Bounds on the spin states of a linear bridge between formally t₂g¹ and t₂g² ions

The cluster has eight orbitals and seven electrons, with model parameters in eV:
- ions A and B: orbitals xz, yz and xy at ε = 0.3, with xz and yz raised by 0.3; U = 4, J = 0.8
- ligand L: orbitals x and y at ε = 0; no interaction
Each atom has Σ εᵢnᵢ + U Σ nᵢ↑nᵢ↓, plus Kanamori's (U − 5J/2)nᵢnⱼ − 2J Sᵢ·Sⱼ + J(c†ᵢ↑c†ᵢ↓cⱼ↓cⱼ↑ + h.c.) for each pair of its orbitals. The hopping −t Σσ (c†ᵢσ cⱼσ + h.c.) has t = 0.4 for A(xz)–L(x), A(yz)–L(y), B(xz)–L(x) and B(yz)–L(y).

E(S) is this finite model's lowest energy with total spin S, measured from 2.8 eV, the rounded minimum without hopping. Which spin is lowest, and how much of the Hilbert space does a proof need?

Bounds are rounded outwards (lower ones down, upper ones up, after a tiny safety margin that can shift even round values). Unless stated otherwise, differences and percentages come from the printed numbers.

Write n(s) for an atom with n electrons and spin s. The atomic multiplets used below are
- A and B: 1(1/2) at 0.3; 2(1) at 2.5; 2(0) at 4.1; 3(3/2) at 6.3; 3(1/2) at 8.7 and 10.3
- L: 0 for any filling

Sort the states of spin S into classes by the multiplet on each atom, merging classes that differ by a symmetry of the bond pattern. If a state's parts have lengths xₖ, then ⟨H⟩ ≥ Σ fₖxₖ² − 2Σ τₖₗxₖxₗ, where fₖ is class k's atomic energy and τₖₗ, for l < k, is the norm of the hopping between two classes. So this comparison matrix's lowest eigenvalue bounds E(S) from below. H also conserves the parity of the electron count in each of {A(xz), L(x), B(xz)}, {A(yz), L(y), B(yz)}, A(xy) and B(xy), so each parity sector can have its own matrix, and E(S) is at least the least of their bounds. Numerically a lowest state lies in (even, odd, odd, odd) for S = 1/2 and (odd, even, odd, odd) for S = 3/2. There the matrix has 41 classes for S = 1/2 and 34 classes for S = 3/2, of which the table lists the main ones.

class | A L B | f | τ to earlier rows, S = 1/2 | τ to earlier rows, S = 3/2 | x² at the bound, S = 3/2 | true weight
1 | 2(1) 4(0) 1(1/2) | 0 | – | – | 0.858 | 0.872
2 | 2(0) 4(0) 1(1/2) | 1.6 | – | no such state | – | –
3 | 2(1) 3(1/2) 2(1) | 2.2 | 0.748 to 1 | 0.800 to 1 | 0.106 | 0.098
4 | 2(1) 3(1/2) 2(0) | 3.8 | 0.400 to 1, 0.693 to 2 | 0.400 to 1 | 0.010 | 0.009
5 | 3(3/2) 3(1/2) 1(1/2) | 3.8 | 0.462 to 1 | 0.462 to 1 | 0.013 | 0.012
6 | 3(3/2) 2(0) 2(1) | 6 | 0.462 to 3, 0.490 to 5 | 0.516 to 3, 0.490 to 5 | 0.001 | 0.0003
7 | 3(3/2) 2(1) 2(1) | 6 | 0.755 to 3, 0.400 to 5 | 0.778 to 3, 0.490 to 5 | 0.003 | 0.002
8 | 3(1/2) 3(1/2) 1(1/2) | 6.2 | 0.432 to 1, 0.632 to 2 | 0.432 to 1 | 0.005 | 0.004
9 | 3(3/2) 2(1) 2(0) | 7.6 | 0.653 to 4, 0.283 to 5 | 0.516 to 4, 0.283 to 5 | 0.0001 | 0.00004
10 | 3(1/2) 3(1/2) 1(1/2) | 7.8 | 0.283 to 1, 0.283 to 2 | 0.283 to 1 | 0.001 | 0.001
11 | 3(1/2) 2(0) 2(1) | 8.4 | 0.596 to 3, 0.447 to 4, 0.490 to 8 | 0.664 to 3, 0.447 to 4, 0.490 to 8 | 0.001 | 0.0008
12 | 3(1/2) 2(1) 2(1) | 8.4 | 0.490 to 3, 0.600 to 4, 0.490 to 8 | 0.529 to 3, 0.600 to 4, 0.400 to 8 | 0.0009 | 0.0003
13 | 3(1/2) 2(0) 2(1) | 10 | 0.400 to 3, 0.200 to 4, 0.490 to 10 | 0.447 to 3, 0.200 to 4, 0.490 to 10 | 0.0003 | 0.0003
14 | 3(1/2) 2(1) 2(1) | 10 | 0.442 to 3, 0.346 to 4, 0.490 to 10 | 0.467 to 3, 0.346 to 4, 0.400 to 10 | 0.0004 | 0.00003
the rest | … | … | … | … | 0.0005 | 0.0002

With their entries unrounded, the whole matrices' lowest eigenvalues are at least −0.3972 and −0.4244. Next, keep all states below a cut in f. Alone they give an upper bound. Keeping their coupling to the rest, whose own block is replaced by floors from its comparison matrix, gives a lower bound. For S = 3/2 the cuts keep 18, 54, 140, 496 and 990 of 1344 states. The last row is a verified diagonalization, and the others took 64 s in all.

method | E(1/2) | E(3/2)
classes by charge alone | ≥ −0.512 | ≥ −0.476
classes by multiplet | ≥ −0.398 | ≥ −0.425
classes by multiplet and parity | ≥ −0.398 | ≥ −0.425
cut at 1 eV | [−0.398, 0.001] | [−0.425, 0.001]
cut at 3 eV | [−0.398, −0.230] | [−0.425, −0.260]
cut at 6 eV | [−0.381, −0.314] | [−0.412, −0.341]
cut at 10 eV | [−0.373, −0.368] | [−0.404, −0.398]
cut at 16 eV | [−0.373, −0.372] | [−0.404, −0.402]
all states | [−0.3723, −0.3722] | [−0.4031, −0.4030]

For S = 3/2 the multiplet bound in the sector shown misses the last row's upper end by 0.0214 eV, or 5.3% of |E(3/2)|, which measures the gain from hopping. Making the true state's couplings between classes all negative accounts for <0.1% of the unrounded slack; that part is interference around loops of classes. The ground state is a quartet, as the same diagonalization puts the spins not shown at or above 2.05 eV, and the doublet is 30.7 to 30.9 meV higher. Given its upper bound, the rows down to classes by multiplet already exclude the other spin shown.

With every hopping scaled, the bound by multiplet and parity and a Lanczos vector give these brackets.

factor | E(1/2) | E(3/2) | width/|E(3/2)|
0.25 | [−0.02460, −0.02447] | [−0.02683, −0.02672] | 0.41%
0.5 | [−0.0986, −0.0968] | [−0.1071, −0.1055] | 1.5%
1.5 | [−0.900, −0.793] | [−0.941, −0.852] | 10%
2 | [−1.599, −1.327] | [−1.639, −1.417] | 16%